Using the spin of an open shell in a 2-RDM bound: 7 electrons in 6 orbitals of HS···H···AlH₂ with H1 2.03 Å from S and 1.60 Å from Al

The reacting complex HS···H···AlH₂, with H1 2.03 Å from S and 1.60 Å from Al, in a straight line. It lies in the xy plane. Bond lengths in Å: S–H3 1.33. We keep 7 electrons in 6 atom-centred combinations of ROHF/6-31G* orbitals of the doublet, and freeze the other 26. They are 1 = sp(S→H3), 2 = s(H3), 3 = s(H1), 4 = sp(Al→H1), 5 = pz(S), 6 = p(S).

H = Σ h_pq E_pq + ½ Σ (pq|rs)(E_pq E_rs − δ_qr E_ps), where E_pq = a_p†a_q + b_p†b_q, and a and b annihilate up and down electrons. Our bounds are for this finite model, defined by these rounded integrals, with h_pq = h_qp, (pq|rs) = (qp|rs) = (rs|pq) and all others zero. Repulsion integrals under 2 were replaced by their mean field. All energies are in millihartree.
h11 = −2717, h22 = −2317, h33 = −2112, h44 = −1370, h55 = −2443, h66 = −2516, h12 = −389, h13 = −13, h14 = −19, h16 = −53, h23 = 3, h24 = −16, h26 = −11, h34 = −319, h36 = −104, h46 = −15
(11|11) = 603, (11|22) = 431, (11|33) = 247, (11|44) = 164, (11|55) = 455, (11|66) = 469, (22|22) = 796, (22|33) = 206, (22|44) = 150, (22|55) = 316, (22|66) = 322, (33|33) = 799, (33|44) = 364, (33|55) = 240, (33|66) = 275, (44|44) = 381, (44|55) = 162, (44|66) = 172, (55|55) = 461, (55|66) = 421, (66|66) = 485
(12|12) = 16, (15|15) = 43, (16|16) = 45, (25|25) = 3, (26|26) = 3, (34|34) = 15, (36|36) = 5, (56|56) = 27
(11|12) = 27, (11|13) = −5, (11|14) = 5, (11|16) = 5, (11|34) = 6, (11|36) = −5, (11|46) = 4, (22|12) = 32, (22|13) = −3, (22|14) = 5, (22|16) = 3, (22|34) = 6, (22|36) = −2, (22|46) = 3, (33|16) = 22, (33|24) = −2, (33|26) = 5, (33|34) = 6, (33|36) = 7, (44|16) = 9, (44|24) = −4, (44|26) = 3, (44|34) = 23, (44|46) = −4, (55|12) = 2, (55|13) = −2, (55|14) = 2, (55|16) = 2, (55|34) = 6, (55|36) = −3, (55|46) = 4, (66|14) = 3, (66|16) = 3, (66|34) = 6, (66|46) = 4
(13|16) = −2, (15|45) = 2, (15|56) = 2, (16|36) = 5, (16|46) = 3

How cheaply can we narrow the window on the energy E of the lowest doublet, and how much comes from its spin alone? The variational 2-RDM (two-electron reduced density matrix) lower bound, or bootstrap, is a semidefinite program. Its unknowns are the one- and two-body moments (expectation values), and it minimizes ⟨H⟩ under conditions that the true state meets. The moments that it finds, the minimizer, need not be those of any state. They can be taken real, and averaged over spin rotations and the changes of orbitals' signs that leave H unchanged. For an open shell, averaging over rotations makes the program smaller but the bound weaker. We start with the sum rules ⟨N⟩ = 7, ⟨E_pq N⟩ = 7⟨E_pq⟩ and ⟨S²⟩ = ¾, and with ⟨O†O⟩ ≥ 0 for every O that removes two electrons (the P condition), adds two (Q) or moves one (G). Our plan from the start is to take the state with Sz = S in place of the average over rotations. In the first step we compare that with some cheap conditions, and then we set a target for the gap. At each later step we try further conditions, going on to larger ones, up to a limit, if none gains much. We shortlist them by their results, and from that list keep the cheapest that meets the target, or else the cheapest that gains at least nine tenths as much as the best.

For orbital 1, say, α1 = a1†a1, β1 = b1†b1, α1′ = 1 − α1, n1 = E11, m1 = 2 − n1, q1 = n1 − 1, S1 is its spin, and z1 and s1 project on zero and single occupation. A configuration lists the number of electrons in each orbital. The upper bound comes from a trial state, here the lowest doublet eigenvector, at −10626.465. Its main configurations, with their weights rounded down, are 111121 30.8%, 112021 17.0%, 201121 12.7%, 021121 8.7%, 202021 6.7%, 110221 6.0%. Numbers are computed in floating point unless they are called proved. Proved bounds are rounded outwards. Unproved energies and gains can be off by 1 in their last digit, as we round them so that they add up. Working uses the printed numbers, an expectation value given without working uses the unrounded moments, and a 0 may be a small number rounded.

Step 1. P, Q and G give −10629.664, which leaves a gap of 3.199. We show a few of the moments, rounded, in units of 10⁻⁵. We mostly pick ones that differ a lot from the trial state's, or that a test below depends on.
moment | meaning | trial state | minimizer
S1·S2 | spin correlation of sp(S→H3) and s(H3) | −44015 | −44340
S1·S5 | spin correlation of sp(S→H3) and pz(S) | 0 | 64
S1·S6 | spin correlation of sp(S→H3) and p(S) | 2604 | 4339
S2·S6 | spin correlation of s(H3) and p(S) | −2788 | −4463
S3·S5 | spin correlation of s(H1) and pz(S) | 0 | 68
E63 | an electron from s(H1) to p(S) | 28657 | 29480
E15² | a pair from pz(S) to sp(S→H3) | −1509 | −3208
Against the trial state, the minimizer changes the terms of H that move no electrons by −3.80. Among the others, it saves most on moving an electron from s(H1) to p(S) (−1.82), then a pair from pz(S) to sp(S→H3) (−0.73).

In this step we search separately for inequalities that involve the total spin, and reserve up to two numbered tests for them, even if other kinds of test promise more. To find the other numbered tests, we scan thousands of simple inequalities and equations at the minimizer, and pick a few that it breaks, favouring short ones with a large estimated gain. For contrast, we sometimes add one that it meets.

(1) While pz(S) holds one electron, the other orbitals have spin 0 or 1, to make ½ in all. Then S5·S = ½(S² + S5² − (S − S5)²) is ¾ or −¼. So S5·S ≤ ¾ s5.
⟨S5·S⟩ = ⟨¾ s5 + S1·S5 + S2·S5 + S3·S5 + S4·S5 + S5·S6⟩ = ¾(408) + 64 + 38 + 68 + 35 + 0 = 511
⟨¾ s5 − S5·S⟩ = ¾(408) − 511 = −205, which is impossible. The trial state gives 0.

(2) Let T = S1 + S2, the spin of sp(S→H3) and s(H3), and R = S − T. They must couple to spin ½, so T·S = ½(S² + T² − R²) is 0 if T² = 0, and otherwise has these ranges: T² = ¾, −¼ to ¾; T² = 2, −½ to 1. So T² − T·S ≥ 0.
⟨T·R⟩ = ⟨S1·S3 + S1·S4 + S1·S5 + S1·S6 + S2·S3 + S2·S4 + S2·S5 + S2·S6⟩ = −215 + 288 + 64 + 4339 + 221 + (−312) + 38 + (−4463) = −40
With T·S = T² + T·R, ⟨T² − T·S⟩ = ⟨−T·R⟩ = 40, so it holds. The trial state gives 232.

Erdahl's T2 condition is ⟨O†O + OO†⟩ ≥ 0 for any sum O of products of a creator followed by two annihilators. The three-body terms cancel.
(3) This tests the spins and occupations of sp(S→H3), s(H3) and p(S) with the T2 operators u = b1†a1a2 and v = b6†a2a6, writing (u,v) for ⟨u†v + vu†⟩.
(u,u) = ⟨α1β1′α2 + α1′β1α2′⟩ = ⟨β1 − α1β1 + α1α2 − β1α2⟩ = 53433 − 23843 + 85 − 29645 = 30
(v,v) = ⟨α2α6β6′ + α2′α6′β6⟩ = ⟨β6 + α2α6 − α2β6 − α6β6⟩ = 53513 + 23812 − 26787 − 8161 = 42377
(u,v) = ⟨a1†b6†b1a6⟩ = −2893
For O = 16u + v, (O,O) = 256(30) + 42377 + 32(−2893) = −42519, which is impossible. The trial state gives 23015.

T1 is like T2, but for products of three annihilators. Braces limit O to some orbitals. Three sets in braces give the orbitals for each of O's three factors. Doublet or quartet limits O to that spin. We can ask that a few orbitals have a positive reduced density matrix, with only the electron numbers and spins that the other orbitals can complete. Its higher moments are new unknowns, shared with any other condition on those orbitals.
A condition's cost is its number of Lagrange multipliers: one for an equation or inequality, and r(r + 1)/2 for each spin block with r rows, which makes 2034 for P, Q and G. Its least eigenvalue is that of its matrix at the current minimizer, in the moments' units, with a row for each distinct product of operators. Its gain is the rise in the bound when we add it and solve again. A density matrix has a row for each allowed state. Higher moments are chosen to make the least eigenvalue as large as possible, even where kept conditions share them.
Instead of averaging over rotations, we can take the member |ψ⟩ of the multiplet with Sz = S. Its up and down moments are then separate unknowns, the sum rules say that N↑ − 4, N↓ − 3 and S₊ = Σ a_p†b_p annihilate it, and each block has one change in Sz instead of one spin.
To search for good orbitals for a type of condition, we estimate the gains of many choices, solve with up to three of the most promising, and list the best. Other candidates may just take the orbitals of a numbered test. In all we solve with 15 conditions, and list 10.
condition | cost | least eigenvalue | gain
(1) alone | 1 | – | 0.035
(2) alone | 1 | – | 0.000
(3) with any coefficients | 3 | −167 | 0.559
(1) for every choice of orbitals | 6 | – | 0.035
T2 on {1,6}†{2}{1,6} | 46 | −338 | 0.702
density matrices of {1,2,5}, {1,2,6} and {3,4,6} | 312 | −40 | 2.155
T2 on {1,2,6} | 423 | −478 | 1.166
doublet T1 on {1,2,3,4,6} | 820 | −384 | 1.395
T2 on {1,2,3,6}†{1,6}{1,2,4,6} | 1386 | −511 | 1.543
P, Q and G for Sz = S | 5772 | – | 2.602
Taking Sz = S gains most in this table, but we put a low cap on the others' cost. Adding all of T1 instead would gain 2.272 at a cost of 2695. As planned, we take Sz = S from now on, and the gap falls to 0.597. We set a target of 0.07.

Step 2.
moment | meaning | trial state | minimizer
m5 | holes in pz(S) | 70 | 336
q2q6 | excess electrons in s(H3) times excess electrons in p(S) | 109 | 399
α4 − β4 | spin density of sp(Al→H1) | 10118 | 10544
α6 − β6 | spin density of p(S) | 90568 | 90186
E63 | an electron from s(H1) to p(S) | 28657 | 28950

The negative eigenvalues of the whole T2 matrix, over spin orbitals, add up to −13962 in those units, with most weight on products of the orbitals 4†36 (3%), 4†34 (3%), 3†34 (3%) and 6†34 (3%).

(4) X = β1 + β2 − α6 takes integer values, so X(X − 1) ≥ 0.
⟨½X(X − 1)⟩ = ⟨α6 + β1β2 − β1α6 − β2α6⟩ = 98290 + 31 − 50394 − 47946 = −19, which is impossible. The trial state gives 14.4.

(5) In a doublet, the spins of sp(S→H3) and s(H3) are correlated equally along every axis, since 3 S1z S2z − S1·S2 has spin 2, which can't couple ½ to ½.
⟨3 S1z S2z − S1·S2⟩ = ⟨½ α1α2 − ½ β1α2 − ½ α1β2 + a1†b2†b1a2 + ½ β1β2⟩ = ½(229) − ½(27529) − ½(31470) + 29336 + ½(31) = −33.5, which is impossible.

Spin-resolved P, Q and G count only the part of O|ψ⟩ whose spin equals its Sz = M ≥ 0. With O′ = [S₊, O] and O″ = [S₊, O′], its squared norm is ⟨O†O⟩ − ⟨O′†O′⟩/(2M + 2) + ⟨O″†O″⟩/(2(2M + 2)(2M + 3)). The quadrupole sum rules say that all two-body operators of spin 2 have zero expectation in a doublet.
We solve with 11 conditions, and list 8.
condition | cost | least eigenvalue | gain
(4) for every choice of orbitals | 60 | – | 0.007
T2 on {1,2} | 116 | 30 | 0.000
quadrupole sum rules | 120 | – | 0.149
density matrix of {1,2,6} | 218 | – | 0.176
T2 on {1,2,6}†{2}{1,6} | 384 | −61 | 0.083
spin-resolved Q | 786 | −83 | 0.042
spin-resolved P | 786 | −41 | 0.014
spin-resolved G | 3294 | −181 | 0.215
We keep spin-resolved G, and the gap falls to 0.382.

Step 3.
moment | meaning | trial state | minimizer
m5 | holes in pz(S) | 70 | 263
α4 − β4 | spin density of sp(Al→H1) | 10118 | 10398
α6 − β6 | spin density of p(S) | 90568 | 90286
S1·S4 | spin correlation of sp(S→H3) and sp(Al→H1) | 204 | 63
E63 | an electron from s(H1) to p(S) | 28657 | 28862

The negative eigenvalues of T1 add up to −1386, led by 346 (9%), 234 (5%), 122 (5%) and 134 (4%). Those of T2 add up to −7604, led by 3†34 (3%), 4†34 (3%), 4†36 (3%) and 3†45 (3%).

(6) In a doublet, the spins of s(H1) and sp(Al→H1) are correlated equally along every axis, since S3·S4 − 3 S3z S4z has spin 2, which can't couple ½ to ½.
⟨S3·S4 − 3 S3z S4z⟩ = ⟨−½ α3α4 + ½ β3α4 + ½ α3β4 − a3†b4†b3a4 − ½ β3β4⟩ = −½(1570) + ½(29869) + ½(23195) − 25749 − ½(22) = −13, which is impossible.

We solve with 13 conditions, and list 8.
condition | cost | least eigenvalue | gain
T2 on {1,2} | 116 | 29 | 0.000
quadrupole sum rules | 120 | – | 0.053
density matrix of {3,4,6} | 218 | – | 0.083
spin-resolved P | 786 | −18 | 0.006
spin-resolved Q | 786 | −11 | 0.014
T2 on {1,2,3,4,6}†{4}{3,4,6} | 1370 | −103 | 0.033
T1 on {1,2,3,4,6} | 2660 | −111 | 0.177
T2 on {1,2,3,4,6}†{3,4}{3,4,6} | 3320 | −138 | 0.089
We keep T1 on {1,2,3,4,6}, and the gap falls to 0.205.

Step 4.
moment | meaning | trial state | minimizer
z5 | pz(S) empty | 35 | 62
α4 − β4 | spin density of sp(Al→H1) | 10118 | 10262
α6 − β6 | spin density of p(S) | 90568 | 90410
S1·S3 | spin correlation of sp(S→H3) and s(H1) | −121 | −261
E63 | an electron from s(H1) to p(S) | 28657 | 28744
Against the trial state, the minimizer changes the terms of H that move no electrons by −0.119. Among the others, it saves most on moving an electron from s(H1) to p(S) (−0.199), then a pair from pz(S) to sp(S→H3) (−0.098).

The negative eigenvalues of T1 add up to −241, led by 122 (19%), 345 (13%), 112 (10%) and 445 (9%). Those of T2 add up to −2253, led by 4†34 (4%), 3†34 (4%), 1†12 (4%) and 2†12 (3%).

(7) X = α5′ + α6 − β5′ takes integer values, so X(X − 1) ≥ 0.
⟨½X(X − 1)⟩ = ⟨β5′ − α5′β5′ + α5′α6 − β5′α6⟩ = 163 − 62 + 48 − 155 = −6, which is impossible. The trial state gives 0.

(8) In a doublet, the spins of sp(S→H3) and s(H1) are correlated equally along every axis, since S1·S3 − 3 S1z S3z has spin 2, which can't couple ½ to ½.
⟨S1·S3 − 3 S1z S3z⟩ = ⟨−½ α1α3 + ½ β1α3 + ½ α1β3 − a1†b3†b1a3 − ½ β1β3⟩ = −½(31790) + ½(29618) + ½(32677) − 193 − ½(30233) = −57, which is impossible.

T2′ extends T2 by letting each of its two squares add its own single annihilators, on any of the same orbitals, to O.
We solve with 14 conditions, and list 11.
condition | cost | least eigenvalue | gain
(7) alone | 1 | – | 0.002
density matrix of {5,6} | 26 | – | 0.003
T2 on {5,6} | 116 | −6.2 | 0.002
quadrupole sum rules | 120 | – | 0.038
density matrix of {1,2,6} | 218 | – | 0.042
spin-resolved Q | 786 | −4.7 | 0.010
spin-resolved P | 786 | −0.45 | 0.001
T2 on {2,5}†{1,2,5}{1,4,6} | 2822 | −9.9 | 0.014
T2′ on {1,2,5}†{1,2,5,6}{1,2,5,6} | 5892 | −22 | 0.036
T2 on {1,4,6}†{1,4,6}{1,2,3,4} | 8412 | −15 | 0.032
all of T1 | 8610 | −44 | 0.117
We keep all of T1, and the gap falls to 0.088.

Step 5.
moment | meaning | trial state | minimizer
m5 | holes in pz(S) | 70 | 150
α4 − β4 | spin density of sp(Al→H1) | 10118 | 10188
α6 − β6 | spin density of p(S) | 90568 | 90494
S2·S3 | spin correlation of s(H3) and s(H1) | 84 | 140
E63 | an electron from s(H1) to p(S) | 28657 | 28698

The negative eigenvalues of T2 add up to −914, led by 4†34 (5%), 1†12 (5%), 6†34 (5%) and 3†34 (4%).

(9) In a doublet, the spins of sp(S→H3) and pz(S) are correlated equally along every axis, since 3 S1z S5z − S1·S5 has spin 2, which can't couple ½ to ½.
⟨3 S1z S5z − S1·S5⟩ = ⟨−½ α1α5′ + ½ β1α5′ + ½ α1β5′ + a1†b5†b1a5 − ½ β1β5′⟩ = −½(40) + ½(39) + ½(76) + (−6) − ½(74) = −5.5, which is impossible.

condition | cost | least eigenvalue | gain
quadrupole sum rules | 120 | – | 0.015
density matrix of {3,4,6} | 218 | – | 0.018
density matrix of {1,2,6} | 218 | – | 0.013
spin-resolved Q | 786 | −2.4 | 0.005
spin-resolved P | 786 | −1.2 | 0.001
T2 on {1,2,3}†{1,2,3}{1,2,4,6} | 8412 | −8.8 | 0.020
T2 on {1,3,4,6} | 8432 | −18 | 0.022
We keep the density matrix of {3,4,6}, and the gap falls to 0.070.

That meets the target, to these digits. All three spin-resolved conditions and the quadrupole sum rules, in place of our additions, would leave 0.311. Leaving out each addition in turn would lose 0.021, 0.000, 0.097 and 0.018. For comparison, P, Q and G for Sz = S would leave 0.112 with all of T1 at a cost of 8610, or 0.001 with all of T2′ at a cost of 109632.

For the conditions that we kept, the Lagrange multipliers write H as a constant plus terms with nonnegative expectation values (a sum-of-squares certificate, too long to print). Rounding them and the trial state, checking in exact arithmetic and rounding the result outwards proves −10626.536 ≤ E ≤ −10626.465. Strictly, that window is slightly wider than the target.
Evaluating the certificate in the trial state shows where the remaining gap is, rounded so as to add up: 0.001 in P, 0.005 in Q, 0.003 in G, 0.023 in spin-resolved G, 0.002 in T1 on {1,2,3,4,6}, 0.028 in all of T1 and 0.008 in the density matrix of {3,4,6}.